Two qubits with XX coupling, and two modes with transverse and rotating-wave coupling

With Pauli matrices X, Y, Z and untruncated oscillators a and b, in units of a's quantum,
H = 0.25(Z₁ + Z₂) + X₁X₂ + a†a + 0.5b†b + 0.4(X₁ − X₂)(a + a†) + [(0.4(X₁ + X₂) − 0.4i(Y₁ + Y₂))b† + h.c.].
Bound the ground energy E from below, by sums of squares and by constraints on the ground state's moments.

Bounds are rounded outwards (lower ones down, upper ones up). Gaps and percentages come from the printed numbers, unless stated otherwise.

H is real and commutes with Z₁Z₂(−1)^(a†a + b†b) and the relabelling (2 → 1, 1 → 2, a → −a). A Ritz state with up to 12 quanta gives E ≤ −1.8868337, which is S ≈ 0.769 below the uncoupled level at −1.118. Dropping the squares A†A with A = 0.4(X₁ − X₂) + a and 0.5A†A with A = 0.8(X₁ + X₂) − 0.8i(Y₁ + Y₂) + b leaves −1.6 − 0.39(Z₁ + Z₂) + 0.68X₁X₂ − 0.64Y₁Y₂, so E ≥ −3.1333, a gap of 1.6 S.

Any other squares A†A may be dropped too, if what remains acts on the qubits alone. Letting A combine a, a†, b, b† and qubit operators of the same symmetry gives −2.1501, closing 79% of that gap. Further terms in A, the best pair first, with the runners-up in brackets:
Y₁Y₂b and Y₁Y₂b†: −2.1115, 82% closed (in their place, the pair with Z₁Z₂a would reach about −2.1207 and that with Y₁Y₂a −2.1300).
Z₁Z₂a and Z₁Z₂a†: −2.0774, 85% closed (in their place, the pair with Y₁Y₂a would reach about −2.0889 and that with X₁X₂a −2.0993).
(Z₁a − Z₂a) and (Z₁a† − Z₂a†): −2.0175, 90% closed (in their place, the pair with (i(X₁Y₂a − Y₁X₂a)) would reach about −2.0175 and that with X₁X₂b −2.0676).
(i(X₁Y₂a − Y₁X₂a)) and (i(X₁Y₂a† − Y₁X₂a†)): −1.9949, 91% closed (in their place, the pair with Z₁Z₂b would reach about −2.0033 and that with X₁X₂b −2.0048).
X₁X₂b and X₁X₂b†: −1.9540, 95% closed (in their place, the pair with Z₁Z₂b would reach about −1.9540 and that with (Z₁a + Z₂a) −1.9906).

Pruned and rounded, such a certificate is H = R + Σ Qᵢⱼvᵢ†vⱼ, with Q positive semidefinite and given by its lower triangle:
v = (X₁ − X₂, i(Y₁Z₂ − Z₁Y₂), a, a†, Z₁Z₂a),
Q = [0.034; 0.044, 0.078; 0.059, 0.023, 0.3; 0.016, 0.044, −0.048, 0.041; 0.098, 0.134, 0.179, 0.048, 0.301].
v = (X₁ + X₂, i(Y₁ + Y₂), X₁Z₂ + Z₁X₂, i(Y₁Z₂ + Z₁Y₂), b, b†, Z₁a − Z₂a, Z₁a† − Z₂a†),
Q = [0.33; −0.095, 0.342; 0.011, 0.097, 0.054; −0.155, −0.013, −0.032, 0.089; 0.278, −0.26, −0.064, −0.092, 0.353; 0.122, 0.14, 0.064, −0.092, 0, 0.147; −0.005, 0.133, −0.001, −0.005, −0.045, 0.065, 0.151; −0.012, 0.09, 0.033, −0.012, −0.065, 0.045, 0.024, 0.028].
Expanding reproduces H's terms with oscillators, for example:
X₁a: 0.059 + 0.016 + 0.134 + 0.133 + 0.09 + 0.001 − 0.033 = 0.4
X₁b: 0.278 + 0.122 = 0.4
iY₁b: 0.26 + 0.14 = 0.4
a†a: 0.3 + 0.041 + 0.301 + 2·0.151 + 2·0.028 = 1
b†b: 0.353 + 0.147 = 0.5
iY₁a: 0.005 − 0.012 − 0.005 + 0.012 = 0
X₁Z₂a: 0.005 + 0.012 − 0.005 − 0.012 = 0
iY₁Z₂a: −0.098 − 0.023 + 0.044 + 0.133 − 0.09 + 0.001 + 0.033 = 0
X₁Z₂b: −0.064 + 0.064 = 0
iY₁Z₂b: 0.092 − 0.092 = 0
What remains is R = −2.098 − 0.002X₁X₂ + 0.004Y₁Y₂, whose lowest eigenvalue gives E ≥ −2.104. This short version closes 83% of the first gap.

Allowing every A that is linear in the oscillators is the same as minimizing ⟨H⟩ over moments of degree 2 with all ⟨A†A⟩ ≥ 0, and gives −1.8937. An eigenstate also has ⟨[H, O]⟩ = 0, which that optimum violates. Of the most violated cases, these four gain most, with shares from unrounded bounds:
[H, iY₁Z₂b] = −0.4Z₂ + 0.4iY₁X₂ + 0.4(Y₁Y₂ − Z₁Z₂) + 0.5X₁Z₂b − 0.5iY₁Z₂b − 0.8(Y₁Y₂ab + Y₁Y₂a†b + Z₁Z₂ab + Z₁Z₂a†b − Y₁Y₂b² − Y₁Y₂b†b + Z₁Z₂b² + Z₁Z₂b†b) − 0.8i(Y₁X₂b² − Y₁X₂b†b) has the mean 0.034. Imposed alone, it closes 7.9% of what is left.
[H, X₁Z₂a] = −0.4Z₂ + 0.4iX₁Y₂ − 2iY₂a − X₁Z₂a + 0.5iY₁Z₂a + 0.8i(X₁Y₂a² + X₁Y₂a†a − X₁Y₂ab − X₁Y₂b†a) − 0.8(X₁X₂ab − X₁X₂b†a − Z₁Z₂ab + Z₁Z₂b†a) has the mean 0.026. Imposed alone, it closes 4.9% of what is left.
[H, iY₁b] = −0.4 − 0.4Z₁ − 0.4iY₁X₂ − 0.4Y₁Y₂ + 0.5X₁b − 0.5iY₁b − 2Z₁X₂b − 0.8(Z₁ab + Z₁a†b + Z₁b² + Z₁b†b) has the mean 0.029. Imposed alone, it closes 3.1% of what is left.
[H, X₁a] = −0.4 + 0.4X₁X₂ − X₁a + 0.5iY₁a + 0.8(Z₁ab − Z₁b†a) has the mean 0.018. Imposed alone, it closes 2.9% of what is left.
A ground state has ⟨O†[H, O]⟩ ≥ 0 as well, since O cannot lower its energy. The cases that limit the fourth moments are
O = a²: ⟨0.8(X₁a†²a − X₂a†²a) + 2a†²a²⟩ ≤ 0.
O = ab: ⟨0.4(X₁a†b†a + X₂a†b†a + X₁a†b†b − X₂a†b†b) − 0.4i(Y₁a†b†a + Y₂a†b†a) + 1.5a†b†ab⟩ ≤ 0.
O = b²: ⟨0.8(X₁b†²b + X₂b†²b) − 0.8i(Y₁b†²b + Y₂b†²b) + b†²b²⟩ ≤ 0.

In the table O runs over the products whose commutator fits the degree, and ⟨Oᵢ†[H, Oⱼ]⟩ is a positive matrix.
constraints | moments | lower bound | gap/S | time
degree 2: squares | 38 | −1.8937 | 0.0089 | 10 ms
and [H, O] | 38 | −1.8915 | 0.0061 | 10 ms
and O†[H, O] | 38 | −1.8915 | 0.0061 | 20 ms
degree 4: squares alone | 157 | −1.8937 | 0.0089 | 90 ms
and O†[H, O] for O = a², ab, b² | 157 | −1.8884 | 0.0020 | 0.1 s
and [H, O] | 157 | −1.88728 | 5.8e-4 | 0.1 s
and O†[H, O] | 157 | −1.8868367 | 3.9e-6 | 0.4 s
Squares of degree 4 alone gain nothing, as their quartic terms cannot cancel. The solver's residuals are bounded with the ground state's ‖aᵏψ‖ ≤ 0.8ᵏ and ‖bᵏψ‖ ≤ 3.2ᵏ, which follow from taking those powers for O. Maximizing ⟨H⟩ under the last row's constraints gives E ≤ −1.864 with no trial state.

With ⟨H⟩ held below the Ritz bound, the sixth row encloses these moments of the equal mixture of ground states:
moment | first row's optimum (uncertified) | proved
⟨Z₁⟩ | −0.118 | [−0.126, −0.124]
⟨X₁X₂⟩ | −0.714 | [−0.75, −0.72]
⟨X₁a⟩ | −0.509 | [−0.54, −0.52]
⟨X₁b⟩ | −0.020 | [−0.017, −0.012]
⟨iY₁b⟩ | −0.598 | [−0.56, −0.52]
⟨a²⟩ | 0.408 | [0.41, 0.44]
⟨a†a⟩ | 0.323 | [0.33, 0.36]
⟨b†b⟩ | 0.722 | [0.57, 0.64]